A one-dimensional cluster A₃B₂ with contact forces

The real line holds three bosons A of mass 4 and two bosons B of mass 9. H = Σpᵢ²/2mᵢ + Σgᵢⱼδ(xᵢ − xⱼ) over ten pairs (ħ = 1), where g(AA) = −2, g(AB) = −2 and g(BB) = −1. Is A₃B₂ stable, and where is the bottom E of its spectrum?

Decimal bounds, including those on the margin of stability, are rounded outwards (lower ones down, upper ones up). Percentages come from the printed bounds.

A pair of reduced mass μ has the cusp exp(−κ|x|), with κ = −μg: κ(AA) = 2 × 2 = 4, κ(AB) = 2 × 36/13 = 72/13 and κ(BB) = 1 × 9/2 = 9/2. So A₂ is bound at −½ × 4 × 2 = −4, AB is bound at −½ × 72/13 × 2 = −72/13 and B₂ is bound at −½ × 9/2 × 1 = −9/4.

Hall–Post: the internal kinetic energy is the sum of the pairs' relative ones with weights (mᵢ + mⱼ)/30, and each weight divides that pair's energy. That gives E ≥ −3 × 4/(4/15) − 6 × (72/13)/(13/30) − (9/4)/(3/5) = −84795/676 ≥ −125.4364.

Barta: E is at least the least Hψ/ψ of any positive ψ. The product ψ of the ten cusps cancels every δ, and decays in each gap at the rate a = Σκ of the pairs spanning it. With vᵢ = −∂ᵢ ln ψ/mᵢ, the six orderings up to reflection have
ordering | a | v | Hψ/ψ = −Σ½mv² | probability, rounded to sum to 1
AAABB | 248/13, 392/13, 432/13, 549/26 | −62/13, −36/13, −10/13, 35/26, 61/26 | −7688/169 − 2592/169 − 200/169 − 11025/1352 − 33489/1352 = −64177/676 | 0.1732
AABAB | 248/13, 392/13, 757/26, 549/26 | −62/13, −36/13, 3/26, 2, 61/26 | −7688/169 − 2592/169 − 81/1352 − 8 − 33489/1352 = −63313/676 | 0.1976
AABBA | 248/13, 392/13, 757/26, 248/13 | −62/13, −36/13, 3/26, 29/26, 62/13 | −7688/169 − 2592/169 − 81/1352 − 7569/1352 − 7688/169 = −75697/676 | 0.2187
ABAAB | 248/13, 757/26, 757/26, 549/26 | −62/13, −29/26, 0, 2, 61/26 | −7688/169 − 7569/1352 − 8 − 33489/1352 = −56689/676 | 0.2047
ABABA | 248/13, 757/26, 757/26, 248/13 | −62/13, −29/26, 0, 29/26, 62/13 | −7688/169 − 7569/1352 − 7569/1352 − 7688/169 = −69073/676 | 0.1133
BAAAB | 549/26, 757/26, 757/26, 549/26 | −61/26, −2, 0, 2, 61/26 | −33489/1352 − 8 − 8 − 33489/1352 = −44305/676 | 0.0925
The least value, in AABBA, proves E ≥ −75697/676 ≥ −111.9779. The probabilities go as 1/Πa, halved for ABABA and BAAAB with no separate mirror image, and averaging with their unrounded values gives E ≤ −94.2467.

The v need not be a gradient. Squaring ∂ᵢ + mᵢvᵢ proves E ≥ −max Σ½mv² whenever the separation speeds of two neighbours, before and after their exchange, add up to at least −2g: 4 for AA, 4 for AB and 2 for BB. The optimum rounds to this, with v reversed and negated in mirror images.
ordering | v | Σ½mv²
AAABB | −4.78, −2.78, −0.78, 1.35, 2.35 | 95.4229
AABAB | −4.69, −2.69, −0.12, 1.75, 2.62 | 95.544
AABBA | −4.52, −2.52, 0.12, 1.12, 4.25 | 95.3962
ABAAB | −4.58, −1.55, −0.12, 1.88, 2.81 | 95.3941
ABABA | −4.43, −1.36, 0, 1.36, 4.43 | 95.146
BAAAB | −2.97, −2, 0, 2, 2.97 | 95.3881
In AABBA, for instance, AA has 2 × 2 = 4, AB has 2.64 + 1.36 = 4 with ABABA, BB has 2 × 1 = 2 and BA has 3.13 + 0.87 = 4 with AABAB. Hence E ≥ −95.544.

For an upper bound, let the rate in a gap depend freely on the two groups that it separates: a = 18.3 for A–A₂B₂, 23.1 for B–A₃B, 29.4 for A₂–AB₂, 30.3 for AB–A₂B and 33.4 for B₂–A₃.
ordering | probability, rounded to sum to 1 | v | Σ½mv² | contacts Σga
AAABB | 0.1766 | −4.575, −2.775, −1, 103/90, 77/30 | 94.80 | −36.6 − 58.8 − 66.8 − 23.1 = −185.3
AABAB | 0.1947 | −4.575, −2.775, −0.1, 1.8, 77/30 | 93.43 | −36.6 − 58.8 − 60.6 − 46.2 = −202.2
AABBA | 0.2458 | −4.575, −2.775, −0.1, 4/3, 4.575 | 107.2 | −36.6 − 58.8 − 30.3 − 36.6 = −162.3
ABAAB | 0.1889 | −4.575, −4/3, 0, 1.8, 77/30 | 85.99 | −36.6 − 60.6 − 60.6 − 46.2 = −204
ABABA | 0.1192 | −4.575, −4/3, 0, 4/3, 4.575 | 99.72 | −36.6 − 60.6 − 60.6 − 36.6 = −194.4
BAAAB | 0.0748 | −77/30, −1.8, 0, 1.8, 77/30 | 72.25 | −46.2 − 60.6 − 60.6 − 46.2 = −213.6
The unrounded entries give E ≤ −94.8646, and sums of 3, 8 and 24 such functions, with identical particles told apart and then symmetrized, give −94.9332, −95.0520 and −95.0778 (4.4 s).

Against E ≤ −95.0778, relative gaps are 32% for Hall–Post, 18% for Barta and 0.34% for the unrounded v, whose bound is −95.3972 (8 ms). Uncertified, the optimum's multipliers (and the trial state) give probability 0.268 (0.253) to AABBA, 0.193 (0.195) to AABAB and 0.176 (0.185) to ABAAB, the trial state's three likeliest orderings, while ⟨δ⟩ is 9.06 (8.97) for AA, 10.45 (10.41) for AB and 10.99 (11.27) for BB.

The same bound on the fragments gives thresholds of at least −47.6959 for B + A₃B, at least −47.6060 for A + A₂B₂, at least −25.6459 for AB + A₂B, at least −21.8796 for A₂ + AB₂ and −73/4 for B₂ + A₃. So A₃B₂ is stable, by at least 47.3819, or about 50% of |E|.